Lattice gas on the fcc lattice of corners and face centres, with V₁, V₁′, V₂′, V₂″, ε_A and ε_B

The infinite fcc lattice of corners and face centres consists of the integer points (x, y, z) with no odd coordinate (type A) or two (type B), with metric R² = x² + y² + z². Each site has an occupation n = 0 or 1, and H = Σ V nᵢnⱼ, counting each pair once, with couplings labelled by symmetry class. A particle also costs ε_A on type A and ε_B on type B.

class | R² | example | pairs per site
1 | 2 | (0,0,0) to (1,1,0), A–B | 3
1′ | 2 | (1,1,0) to (1,0,1), B–B | 3
2′ | 4 | (0,0,0) to (2,0,0), A–A | 3/4
2″ | 4 | (0,1,1) to (2,1,1), B–B, ends share no class-1 neighbours | 3/4

Bound the least energy per site E₀ at each density θ from 0 to 1, for (V₁, V₁′, V₂′, V₂″, ε_A, ε_B) = (10, 5, 4, −4, 0, 0), (12, 13, −3, 7, 0, 5) and (20, 10, −9, 5, 13, 0).

With spatial averages θ = ⟨n⟩ and P = ⟨nᵢnⱼ⟩, the energy per site is E = 3V₁P₁ + 3V₁′P₁′ + (3/4)V₂′P₂′ + (3/4)V₂″P₂″ + (1/4)ε_A θ_A + (3/4)ε_B θ_B. An inequality that holds in every state of a small cluster can be averaged over all the cluster's symmetry images. That makes it a linear constraint on these moments in any configuration, periodic or not. Below, a, b, c, … are the values on a cluster's sites, in order, and brackets give the classes of their pairs. Coexisting domains of two structures attain the chord between their points (θ, E). Kanamori's method proves a chord to be E₀ by writing E minus the chord as a sum of nonnegative terms. Overall θ = (θ_A + 3θ_B)/4.

For (10, 5, 4, −4, 0, 0), E = 30P₁ + 15P₁′ + 3P₂′ − 3P₂″. A search of periodic cells suggests these structures, with moments (θ_A, θ_B, P₁, P₁′, P₂′, P₂″):
I: the empty lattice; (0, 0, 0, 0, 0, 0); θ = 0, E = 0
II: particles only at (0,1,1), with periods (2,0,0), (0,2,0), (0,0,2) (4-site cell, space group P4/mmm); (0, 1/3, 0, 0, 0, 1/3); θ = 1/4, E = −1
III: particles only where y ≡ 1 mod 2 (4-site cell, space group P4/mmm); (0, 2/3, 0, 1/3, 0, 2/3); θ = 1/2, E = 3
IV: vacancies on type A and particles on type B; (0, 1, 0, 1, 0, 1); θ = 3/4, E = 12
V: vacancies only at (0,0,0), with periods (2,2,0), (2,0,2), (0,2,2) (8-site cell, space group Fm-3m); (1/2, 1, 1/2, 1, 0, 1); θ = 7/8, E = 27
VI: the full lattice; (1, 1, 1, 1, 1, 1); θ = 1, E = 45

On the pair a (0,1,1), b (2,1,1) [types BB; in class 2″], L₁ = ⟨a(1−b)⟩ = θ_B − P₂″ ≥ 0.
Chord I–II is exact, as E + 4θ = 3L₁ + θ_A + 30P₁ + 15P₁′ + 3P₂′ ≥ 0.
On the regular tetrahedron a (0,0,0), b (1,1,0), c (1,0,1), d (0,1,1) [types ABBB; ab, ac, ad in class 1; bc, bd, cd in 1′], the integer N = a+b+c+d has ⟨N⟩ = θ_A + 3θ_B and ⟨N²⟩ = θ_A + 3θ_B + 6P₁ + 6P₁′, so (N−1)(N−2) ≥ 0 gives L₂ = 1 − θ_A − 3θ_B + 3P₁ + 3P₁′ ≥ 0.
Chord II–III is exact, as E − (16θ − 5) = 3L₁ + 5L₂ + θ_A + 15P₁ + 3P₂′ ≥ 0.
On (0,0,0), (1,1,0), (1,0,1) [types ABB; ab, ac in 1; bc in 1′], (a+b+c−1)(a+b+c−2) ≥ 0 gives L₃ = 1 − θ_A − 2θ_B + 2P₁ + P₁′ ≥ 0.
Chord III–IV is exact, as E − (36θ − 15) = 3L₁ + 15L₃ + 6θ_A + 3P₂′ ≥ 0.
On (0,0,0), (1,1,0) [types AB; in class 1], L₄ = ⟨(1−a)(1−b)⟩ = 1 − θ_A − θ_B + P₁ ≥ 0.
On (1,1,0), (1,0,1) [types BB; in class 1′], L₅ = ⟨(1−a)(1−b)⟩ = 1 − 2θ_B + P₁′ ≥ 0.
Chord IV–V is exact, as E − (120θ − 78) = 30L₄ + 15L₅ + 30(1 − θ_B) + 3P₂′ + 3(1 − P₂″) ≥ 0.
On (0,0,0), (2,0,0) [types AA; in class 2′], L₆ = ⟨(1−a)(1−b)⟩ = 1 − 2θ_A + P₂′ ≥ 0.
Chord V–VI is exact, as E − (144θ − 99) = 30L₄ + 15L₅ + 3L₆ + 48(1 − θ_B) + 3(1 − P₂″) ≥ 0.

So at chemical potential μ the ground state has θ = 1/4 for −4 < μ < 16, θ = 1/2 for 16 < μ < 36, θ = 3/4 for 36 < μ < 120 and θ = 7/8 for 120 < μ < 144. A linear program at fixed θ also bounds E₀, starting from the range that the one-site moments leave each term alone (Fréchet's inequalities). The table gives its bound at the θ of II, III, IV and V as larger clusters are admitted, and the worst gap there, relative to the 213/16 by which IV beats a random arrangement with the same θ, which has E = 405/16.

θ | 1/4 | 1/2 | 3/4 | 7/8 | gap
each term alone (Fréchet) | −1 | −3/2 | 12 | 27 | 34%
plus L on ≤ 3 sites | −1 | 3 | 12 | 27 | 0
plus L on ≤ 4 sites | −1 | 3 | 12 | 27 | 0

For (12, 13, −3, 7, 0, 5), E = (15/4)θ_B + 36P₁ + 39P₁′ − (9/4)P₂′ + (21/4)P₂″. The candidates are:
I: θ = 0, E = 0
VII: particles on type A and vacancies on type B; (1, 0, 0, 0, 1, 0); θ = 1/4, E = −9/4
VIII: particles only at (0,0,0), (0,1,1), (0,0,2), with periods (2,2,0), (2,0,2), (0,2,2) (8-site cell, space group I4/mmm); (1, 1/6, 1/6, 0, 1, 0); θ = 3/8, E = 35/8
IX: particles only where x ≡ 0 mod 2 (4-site cell, space group P4/mmm); (1, 1/3, 1/3, 0, 1, 1/3); θ = 1/2, E = 51/4
X: vacancies only at (1,1,0), (0,1,1), (1,1,2), with periods (2,2,0), (2,0,2), (0,2,2) (8-site cell, space group Fmmm); (1, 1/2, 1/2, 1/6, 1, 1/3); θ = 5/8, E = 207/8
XI: vacancies only at (1,0,1), with periods (2,0,0), (0,2,0), (0,0,2) (4-site cell, space group P4/mmm); (1, 2/3, 2/3, 1/3, 1, 2/3); θ = 3/4, E = 163/4
XII: vacancies only at (1,1,0), with periods (2,2,0), (2,0,2), (0,2,2) (8-site cell, space group I4/mmm); (1, 5/6, 5/6, 2/3, 1, 2/3); θ = 7/8, E = 483/8
VI: θ = 1, E = 327/4

On the sites of L₆, L₇ = ⟨b(1−a)⟩ = θ_A − P₂′ ≥ 0.
Chord I–VII is exact, as E + 9θ = (9/4)L₇ + (21/2)θ_B + 36P₁ + 39P₁′ + (21/4)P₂″ ≥ 0.
Chord VII–VIII is exact, as E − (53θ − 31/2) = 5L₂ + (21/2)L₃ + (9/4)L₇ + (27/2)P₁′ + (21/4)P₂″ ≥ 0.
On the regular octahedron a (1,1,0), b (1,0,1), c (0,1,1), d (2,1,1), e (1,2,1), f (1,1,2) [types BBBBBB; ab, ac, ad, ae, bc, bd, bf, ce, cf, de, df, ef in 1′; af, be, cd in 2″], N = a+b+c+d+e+f has ⟨N⟩ = 6θ_B and ⟨N²⟩ = 6θ_B + 24P₁′ + 6P₂″, so (N−1)(N−2) ≥ 0 gives L₈ = 1 − 6θ_B + 12P₁′ + 3P₂″ ≥ 0.
Chord VIII–IX is exact, as E − (67θ − 83/4) = 18L₃ + (5/4)L₇ + (7/4)L₈ + (1 − P₂′) ≥ 0.
On the sites of L₂, N = a+b+c+d has ⟨N⟩ = θ_A + 3θ_B and ⟨N²⟩ = θ_A + 3θ_B + 6P₁ + 6P₁′, so (N−2)(N−3) ≥ 0 gives L₉ = 3 − 2θ_A − 6θ_B + 3P₁ + 3P₁′ ≥ 0.
On a (0,0,0), b (2,0,0), c (1,1,0), d (1,0,1), e (0,1,1), f (2,1,1), g (1,2,1), k (1,1,2) [types AABBBBBB], add these lines, whose means follow the arrows:
  −2(a + b) → −4θ_A
  −4(g + k) − 6(c + d + e + f) → −32θ_B
  2(ae + bf) + ac + ad + bc + bd → 8P₁
  2(cd + ce + cf + cg + de + df + dk + eg + ek + fg + fk + gk) → 24P₁′
  −2ab → −2P₂′
  2(ck + dg + ef) → 6P₂″
Over 2⁸ states the least sum is −12, so L₁₀ = 6 − 2θ_A − 16θ_B + 4P₁ + 12P₁′ − P₂′ + 3P₂″ ≥ 0.
Chord IX–X is exact, as E − (105θ − 159/4) = 11L₄ + (1/4)L₇ + 6L₉ + (7/4)L₁₀ + (1/4)(1 − P₂′) ≥ 0.
On the sites of L₈, N = a+b+c+d+e+f has ⟨N⟩ = 6θ_B and ⟨N²⟩ = 6θ_B + 24P₁′ + 6P₂″, so (N−3)(N−4) ≥ 0 gives L₁₁ = 2 − 6θ_B + 4P₁′ + P₂″ ≥ 0.
Chord X–XI is exact, as E − (119θ − 97/2) = 18L₄ + (9/4)L₇ + 6L₉ + (21/4)L₁₁ + 2(1 − θ_A) ≥ 0.
On the sites of L₈, N = a+b+c+d+e+f has ⟨N⟩ = 6θ_B and ⟨N²⟩ = 6θ_B + 24P₁′ + 6P₂″, so (N−4)(N−5) ≥ 0 gives L₁₂ = 10 − 24θ_B + 12P₁′ + 3P₂″ ≥ 0.
Chord XI–XII is exact, as E − (157θ − 77) = 36L₄ + 18L₅ + (7/4)L₁₂ + (13/4)(1 − θ_A) + (9/4)(1 − P₂′) ≥ 0.
On the sites of L₁, L₁₃ = ⟨(1−a)(1−b)⟩ = 1 − 2θ_B + P₂″ ≥ 0.
Chord XII–VI is exact, as E − (171θ − 357/4) = 36L₄ + 39L₅ + (21/4)L₁₃ + (27/4)(1 − θ_A) + (9/4)(1 − P₂′) ≥ 0.
So θ = 1/4 for −9 < μ < 53, θ = 3/8 for 53 < μ < 67, θ = 1/2 for 67 < μ < 105, θ = 5/8 for 105 < μ < 119, θ = 3/4 for 119 < μ < 157 and θ = 7/8 for 157 < μ < 171.

For (20, 10, −9, 5, 13, 0), E = (13/4)θ_A + 60P₁ + 30P₁′ − (27/4)P₂′ + (15/4)P₂″. The candidates are:
I: θ = 0, E = 0
VII: θ = 1/4, E = −7/2
III: θ = 1/2, E = 25/2
XIII: vacancies only at (0,0,0), (1,1,0), (0,0,2), with periods (2,2,0), (2,0,2), (0,2,2) (8-site cell, space group I4/mmm); (0, 5/6, 0, 2/3, 0, 2/3); θ = 5/8, E = 45/2
IV: θ = 3/4, E = 135/4
VI: θ = 1, E = 361/4

Chord I–VII is exact, as E + 14θ = (27/4)L₇ + (21/2)θ_B + 60P₁ + 30P₁′ + (15/4)P₂″ ≥ 0.
On the octahedron a (0,0,0), b (2,0,0), c (1,1,0), d (1,0,1), e (0,1,1), f (2,1,1) [types AABBBB], add:
  −(a + b) → −2θ_A
  −2(c + d + e + f) → −8θ_B
  2(ae + bf) + ac + ad + bc + bd → 8P₁
  cd + ce + cf + de + df → 5P₁′
  −ab → −P₂′
  ef → P₂″
Over 2⁶ states the least sum is −3, so L₁₄ = 3 − 2θ_A − 8θ_B + 8P₁ + 5P₁′ − P₂′ + P₂″ ≥ 0.
Chord VII–III is exact, as E − (64θ − 39/2) = (3/2)L₂ + (27/4)L₃ + 3L₇ + (15/4)L₁₄ + 12P₁ ≥ 0.
On the sites of L₁₀, add:
  −2(a + b) → −4θ_A
  −8(c + d + e + f + g + k) → −48θ_B
  12(ae + bf) + 3(ac + ad + bc + bd) → 36P₁
  2(cd + ce + cf + cg + de + df + dk + eg + ek + fg + fk + gk) → 24P₁′
  −14ab → −14P₂′
  2(ck + dg + ef) → 6P₂″
  3(ag + ak + bg + bk) − 6(af + be) → 0, in a further class 3, with R² = 6
Over 2⁸ states the least sum is −20, so L₁₅ = 10 − 2θ_A − 24θ_B + 18P₁ + 12P₁′ − 7P₂′ + 3P₂″ ≥ 0.
Chord III–XIII is exact, as E − (80θ − 55/2) = (51/4)L₃ + (3/4)L₉ + (5/4)L₁₅ + (39/4)P₁ + 2P₂′ ≥ 0.
Chord XIII–IV is exact, as E − (90θ − 135/4) = 26L₃ + 4L₅ + (27/4)L₇ + (15/4)L₁₃ + 8P₁ ≥ 0.
Chord IV–VI is exact, as E − (226θ − 543/4) = 60L₄ + 30L₅ + (27/4)L₇ + (15/4)L₁₃ + 42(1 − θ_B) ≥ 0.
So θ = 1/4 for −14 < μ < 64, θ = 1/2 for 64 < μ < 80, θ = 5/8 for 80 < μ < 90 and θ = 3/4 for 90 < μ < 226.

The searches whose results were kept took 1 s.